Three charges in a plane: finding a lower bound with a short, complete proof

Particles 1 and 2 move in the xy plane with masses 1 and 2 and charges −1 and −1, around a fixed particle 3 of charge 1.5. The distances of 1 and 2 from 3 are a and b, and from each other u. Throughout, ∇² stands for Σ∇ᵢ²/mᵢ and ∇f·∇g for Σ∇ᵢf·∇ᵢg/mᵢ, summed over the moving particles. E is the ground-state energy. In units with ħ = 1, in which the Coulomb energy of unit charges at unit distance is 1,
  H = −∇²/2 + V, with V = −3/(2a) − 3/(2b) + 1/u.
A large variational calculation gives E ≈ −9.8491 (computed), and the continuum starts at −9. The task is to prove a lower bound without a basis set.

The configurations are |a − b| ≤ u ≤ a + b. The cosines of the triangle's angles at 1, 2 and 3 are c₁ = (a² + u² − b²)/(2au), c₂ = (b² + u² − a²)/(2bu) and c = (a² + b² − u²)/(2ab). The lowest state is unique and has no nodes, so it is a function of a, b and u. With Δ = ∇²,
  |∇a|² = 1, |∇b|² = 1/2, |∇u|² = 3/2, ∇a·∇b = 0, ∇a·∇u = c₁, ∇b·∇u = c₂/2, Δa = 1/a, Δb = 1/(2b), Δu = 3/(2u).

The local energy of φ = exp(−S) is
  W = Hφ/φ = V + ΔS/2 − |∇S|²/2.
For any state ψ of this form, integration by parts gives ⟨ψ|H − W|ψ⟩ = ∫|∇ψ − ψ∇φ/φ|²/2 ≥ 0, so E ≥ inf W (Barta's inequality). Here S must be finite inside the region. It may have cusps, but no kink across a surface, which would add a delta function to W. To be checked by hand, the proof must be short, so allow at most 30 terms in the numerator of W minus a constant, as one fraction in a, b and u. Limits are for ε → 0⁺. Proved bounds are rounded outwards.

A beam search adds simple terms to S one at a time, within that limit, with constants sized from the variational calculation. At each step it keeps up to three forms of S, judged by their gap to the computed E and the length of the numerator, and in all it tries about 35. The steps below retrace the winning form, and show in hindsight that all but the last fall short of the final bound. Each new term is compared with others that are picked afterwards, from those that do clearly worse, or from the best few of those that are too long for the search.

Start with S = αa + βb, for which
  W = (α − 3)/(2a) + (β − 6)/(4b) + 1/u − α²/2 − β²/4.
A search over simple configurations finds a few that bound inf W from above.
  At a = 0.2, b = ε, u = 0.2 + ε (particle 2 at 3, in line on opposite sides of 3), εW tends to C₁ = β/4 − 3/2, which must not be negative.
  At a = ε, b = 0.2, u = 0.2 + ε (particle 1 at 3, in line on opposite sides of 3), εW tends to C₂ = α/2 − 3/2, which must not be negative.
  At a = 1/ε, b = 1/ε, u = 2/ε (both far away, in line on opposite sides of 3), W tends to W₁ = −α²/2 − β²/4.
So inf W ≤ W₁ + 9C₁ + 5C₂ = −α²/2 − β²/4 + 5α/2 + 9β/4 − 21 = −205/16 − (2α − 5)²/8 − (2β − 9)²/16. Whatever the coefficients, that is at most −12.8.

Some candidates for a term γf, with all the coefficients optimized (computed):
  f | terms in the numerator | best γ | inf W
  u/(0.5 + a + b) | 66 | no gain (meaning under about 1% of what is left to gain)
  ab/(a + b) | 16 | 0.73 | −11.9
  ab/(a + b + u) | 35 | 1.6 | −11.8
The winning form has f = ab/(a + b), for which Δf = (a − b)(a³ − 2b³)/(2ab(a + b)³), so that S = αa + βb + γab/(a + b).
The optimum has α ≈ 2.42, β ≈ 5.27 and γ ≈ 0.729. To leave room to round the coefficients, aim for E ≥ −12.

Round the coefficients to fractions one at a time, optimizing the rest again. Repeat with larger denominators, and keep the shortest proof found. With S = 61a/25 + 132b/25 + 18ab/(25(a + b)),
  ∂S/∂a = 61/25 + 18b/(25(a + b)) − 18ab/(25(a + b)²) = (61a² + 122ab + 79b²)/(25(a + b)²)
  ∂S/∂b = 132/25 + 18a/(25(a + b)) − 18ab/(25(a + b)²) = 6(25a² + 44ab + 22b²)/(25(a + b)²)
  ∂S/∂u = 0
  ΔS = (75a⁴ + 250a³b + 381a²b² + 231ab³ + 79b⁴)/(25ab(a + b)³)
Multiply W + 12 by D = 1250abu(a + b)⁴, which is positive, one part at a time:
  D(V + 12) = 1250a⁵b − 1875a⁵u + 5000a⁴b² − 9375a⁴bu + 7500a³b³ − 18750a³b²u + 5000a²b⁴ − 18750a²b³u + 1250ab⁵ − 9375ab⁴u − 1875b⁵u + 15000a⁵bu + 60000a⁴b²u + 90000a³b³u + 60000a²b⁴u + 15000ab⁵u
  DΔS/2 = 1875a⁵u + 8125a⁴bu + 15775a³b²u + 15300a²b³u + 7750ab⁴u + 1975b⁵u
  D|∇S|²/2 = abu(61a² + 122ab + 79b²)² + 18abu(25a² + 44ab + 22b²)²
    = 14971a⁵bu + 54484a⁴b²u + 79170a³b³u + 54124a²b⁴u + 14953ab⁵u
  N = D(W + 12) = 1250a⁵b + 5000a⁴b² − 1250a⁴bu + 7500a³b³ − 2975a³b²u + 5000a²b⁴ − 3450a²b³u + 1250ab⁵ − 1625ab⁴u + 100b⁵u + 29a⁵bu + 5516a⁴b²u + 10830a³b³u + 5876a²b⁴u + 47ab⁵u
Take out squares, and factors that can't be negative in any configuration:
  N = 20b³(a + 5u)(b − 2a)² + 25ab(50a³ + 119a²b + 154ab² + 49b³)(a + b − u) + 775a⁴b² + 595a³b³ + 5a²b⁴ + 5ab⁵ + 29a⁵bu + 5516a⁴b²u + 10830a³b³u + 5876a²b⁴u + 47ab⁵u
In the final forms, every term is a product of squares and of factors that are nonnegative in the allowed ranges, so W ≥ −12 everywhere, and E ≥ −12.